A two-electron GaN quantum dot in a magnetic field

Two electrons move in a continuous plane with ħω₀ = 5 meV of parabolic confinement and a perpendicular field of 2 T. GaN is modelled by one band with m* = 0.2, dielectric constant 9.5 and |g*| = 2, taking 1 hartree = 27211.4 meV and μ_B = 0.057884 meV/T as exact. Is the ground state a singlet or a triplet?

Bounds on ε, on energies and on the fields at which levels change order are rounded outwards (lower ones down, upper ones up). Percentages come from the printed bounds.

In meV, ½ħω_c = 0.057884 × 2/0.2 = 0.578840, ħω = √(5² + 0.578840²) = 5.03339, and the effective hartree is 27211.4 × 0.2/9.5² = 60.3023. So the relative motion is p² + r²/4 + λ/r with λ = √(60.3023/5.03339) = 3.46128. If λ/r raises its lowest level of angular momentum m by ε, the energy is 5.03339(2 + m + ε) − 0.578840m, less 2 × 0.057884 × 2 = 0.23154 for the triplets of odd m. Only m ≥ 0 can win.

In the free state, Bazley gives ε ≥ min(λ/⟨r⟩, 2), and first order ε ≤ λ⟨r⟩/(2m + 1). The tangent 1/r ≥ 3/2a − r²/2a³ leaves an oscillator.
m | ⟨r⟩ | Bazley | a | tangent | first order
0 | √(π/2) | 2.000 | 2.1 | 2.4723 + 1(√0.2525 − 1), so 1.974 | 4.339
1 | (3/2)√(π/2) | 1.841 | 2.4 | 2.1633 + 2(√0.4992 − 1), so 1.576 | 2.170
2 | (15/8)√(π/2) | 1.472 | 2.7 | 1.9229 + 3(√0.6483 − 1), so 1.338 | 1.627

Now let f be that state times n powers of r. Rayleigh–Ritz gives upper bounds, and the inner projection λ/r ≥ λ|g⟩⟨g|r|g⟩⁻¹⟨g|, on the functions g = (free Hamiltonian − energy)f, gives lower ones.
m | at λ = 0 | simple bounds | n = 8
0 | 10.067 | [20.133, 31.907] | [22.99784, 22.99785]
1 | 14.290 | [23.556, 25.213] | [23.69391, 23.69392]
2 | 18.976 | [26.385, 27.166] | [26.57788, 26.57789]
The tangent at a = 3 puts m = 3 above 29.138 even with the Zeeman term, and rises by about 3.8 for each further m. So the ground state is the m = 0 singlet, with the m = 1 triplet 0.69606 to 0.69608 meV higher. Of the listed m, the simple bounds would leave m = 0 and 1 open.

The first five m have these energies at other fields, where a higher m may lie lower.
B (T) | ħω | λ | m = 0 | m = 1 | m = 2 | m = 3 | m = 4
0 | √(25 + 0²) = 5.000 | 3.473 | [22.875, 22.876] | [24.369, 24.370] | [27.575, 27.576] | [31.494, 31.495] | [35.763, 35.764]
0.5 | √(25 + 0.1447²) = 5.002 | 3.472 | [22.883, 22.884] | [24.174, 24.175] | [27.295, 27.296] | [31.014, 31.015] | [35.198, 35.199]
1 | √(25 + 0.2894²) = 5.008 | 3.470 | [22.906, 22.907] | [23.997, 23.998] | [27.036, 27.037] | [30.558, 30.559] | [34.661, 34.662]
3 | √(25 + 0.8683²) = 5.075 | 3.447 | [23.149, 23.150] | [23.456, 23.457] | [26.198, 26.199] | [28.967, 28.968] | [32.784, 32.785]
4 | √(25 + 1.158²) = 5.132 | 3.428 | [23.358, 23.359] | [23.283, 23.284] | [25.895, 25.896] | [28.309, 28.310] | [32.004, 32.005]
6 | √(25 + 1.737²) = 5.293 | 3.375 | [23.941, 23.942] | [23.120, 23.121] | [25.507, 25.508] | [27.251, 27.252] | [30.747, 30.748]

These selected pairs of levels provably change order:
m | n | between (T) | width/upper end | time
0 and 1 | 2 | 2.51 and 10.86 | 77% | 0.41 s
0 and 1 | 3 | 3.793 and 3.816 | 0.60% | 0.21 s
0 and 1 | 4 | 3.80282 and 3.80291 | 0.0024% | 0.19 s
0 and 1 | 6 | 3.80284 and 3.80285 | 0.00026% | 0.19 s
1 and 3 | 8 | 19.75087 and 19.75088 | 5.1×10⁻⁵% | 0.27 s